Temple's bound as a function of the coupling for a hindered plane rotor

(a) A plane rotor has H = −d²/dθ² + V with V = gP and P = cos θ − 2 cos 3θ, on 2π-periodic functions and in units of its rotational constant. E₀ is its lowest energy. Enclose E₀ by explicit functions of a small g ≥ 0.
(b) As in (a), with P = cos θ − 4 cos 3θ.

Bounds are rounded outwards (lower ones down, upper ones up). Percentage gaps come from the rounded numbers as printed.

(a) The ground state has no node, so work among states even in θ. Put c = cos θ ∈ [−1, 1].

At g = 0, φ = 1 has energy 0 and the next level is 1. As
  P + 3 = −8c³ + 7c + 3 = 8(c + 1/2)²(1 − c) + (c + 1) ≥ 0
the next level stays at or above 1 − 3g. Averaging over the normalized measure, ⟨cⁿ⁺²⟩/⟨cⁿ⟩ = (n + 1)/(n + 2) and odd moments vanish, so ⟨c²⟩ = 1/2, ⟨c⁴⟩ = 3/8, ⟨c⁶⟩ = 5/16, ⟨c⁸⟩ = 35/128, ⟨c¹⁰⟩ = 63/256 and ⟨c¹²⟩ = 231/1024. Then
  ⟨P⟩ = ⟨−8c³ + 7c⟩ = 0
  ⟨P²⟩ = ⟨64c⁶ − 112c⁴ + 49c²⟩ = 20 − 42 + 49/2 = 5/2
so for g < 1/3, Temple's inequality puts E₀ between η = 0 and η − (5/2)g²/(1 − 3g).

The state ψ = (1 + gh)φ with h = 8c³/9 − 5c/3 has ⟨h⟩ = 0 and cancels the first order, leaving (H − η)ψ = g²Rφ with R = Ph = −64c⁶/9 + 176c⁴/9 − 35c²/3. Here
  ⟨h²⟩ = ⟨64c⁶/81 − 80c⁴/27 + 25c²/9⟩ = 20/81 − 10/9 + 25/18 = 85/162
  ⟨R⟩ = ⟨−64c⁶/9 + 176c⁴/9 − 35c²/3⟩ = −20/9 + 22/3 − 35/6 = −13/18
  ⟨hR⟩ = ⟨−512c⁹/81 + 2368c⁷/81 − 1160c⁵/27 + 175c³/9⟩ = 0
  ⟨R²⟩ = ⟨4096c¹²/81 − 22528c¹⁰/81 + 44416c⁸/81 − 12320c⁶/27 + 1225c⁴/9⟩ = 308/27 − 616/9 + 12145/81 − 3850/27 + 1225/24 = 875/648
So the squared norm is N = 1 + 85g²/162, and the form of H − η is q = −13g²/18. With Δ = 1 − 3g, Temple's inequality reads (Δq − g⁴⟨R²⟩)/(ΔN − q) ≤ E₀ − η ≤ q/N while ΔN > q, that is
  (−13g²/18 + 13g³/6 − 875g⁴/648)/(1 − 3g + 101g²/81 − 85g³/54) ≤ E₀ − η ≤ (−13g²/18)/(1 + 85g²/162)
Both sides start with the second-order term −13g²/18.

At three couplings, the last bounds on E₀ and their gap as a share of the second-order term are
g | lower | upper | numerical (uncertified) | size of that term | gap
1/31 | −0.00075212 | −0.00075112 | −0.00075122 | 0.000752 | 0.13%
1/12 | −0.005051 | −0.004997 | −0.005001 | 0.00502 | 1.1%
1/6 | −0.02100 | −0.01977 | −0.01984 | 0.0201 | 6.1%

(b) At g = 0, φ = 1 has energy 0 and the next level is 1. As
  P + 5 = −16c³ + 13c + 5 = 16(c + 1/2)²(1 − c) + (c + 1) ≥ 0
the next level stays at or above 1 − 5g. Averaging over the normalized measure, ⟨cⁿ⁺²⟩/⟨cⁿ⟩ = (n + 1)/(n + 2) and odd moments vanish, so ⟨c²⟩ = 1/2, ⟨c⁴⟩ = 3/8, ⟨c⁶⟩ = 5/16, ⟨c⁸⟩ = 35/128, ⟨c¹⁰⟩ = 63/256 and ⟨c¹²⟩ = 231/1024. Then
  ⟨P⟩ = ⟨−16c³ + 13c⟩ = 0
  ⟨P²⟩ = ⟨256c⁶ − 416c⁴ + 169c²⟩ = 80 − 156 + 169/2 = 17/2
so for g < 1/5, Temple's inequality puts E₀ between η = 0 and η − (17/2)g²/(1 − 5g).

The state ψ = (1 + gh)φ with h = 16c³/9 − 7c/3 has ⟨h⟩ = 0 and cancels the first order, leaving (H − η)ψ = g²Rφ with R = Ph = −256c⁶/9 + 544c⁴/9 − 91c²/3. Here
  ⟨h²⟩ = ⟨256c⁶/81 − 224c⁴/27 + 49c²/9⟩ = 80/81 − 28/9 + 49/18 = 97/162
  ⟨R⟩ = ⟨−256c⁶/9 + 544c⁴/9 − 91c²/3⟩ = −80/9 + 68/3 − 91/6 = −25/18
  ⟨hR⟩ = ⟨−4096c⁹/81 + 14080c⁷/81 − 5264c⁵/27 + 637c³/9⟩ = 0
  ⟨R²⟩ = ⟨65536c¹²/81 − 278528c¹⁰/81 + 435712c⁸/81 − 99008c⁶/27 + 8281c⁴/9⟩ = 4928/27 − 7616/9 + 119140/81 − 30940/27 + 8281/24 = 4067/648
So the squared norm is N = 1 + 97g²/162, and the form of H − η is q = −25g²/18. With Δ = 1 − 5g, Temple's inequality reads (Δq − g⁴⟨R²⟩)/(ΔN − q) ≤ E₀ − η ≤ q/N while ΔN > q, that is
  (−25g²/18 + 125g³/18 − 4067g⁴/648)/(1 − 5g + 161g²/81 − 485g³/162) ≤ E₀ − η ≤ (−25g²/18)/(1 + 97g²/162)
Both sides start with the second-order term −25g²/18.

At three couplings, the last bounds on E₀ and their gap as a share of the second-order term are
g | lower | upper | numerical (uncertified) | size of that term | gap
1/51 | −0.00053458 | −0.00053385 | −0.00053394 | 0.000534 | 0.14%
1/20 | −0.003504 | −0.003467 | −0.003470 | 0.00347 | 1.1%
1/10 | −0.01465 | −0.01380 | −0.01386 | 0.0139 | 6.1%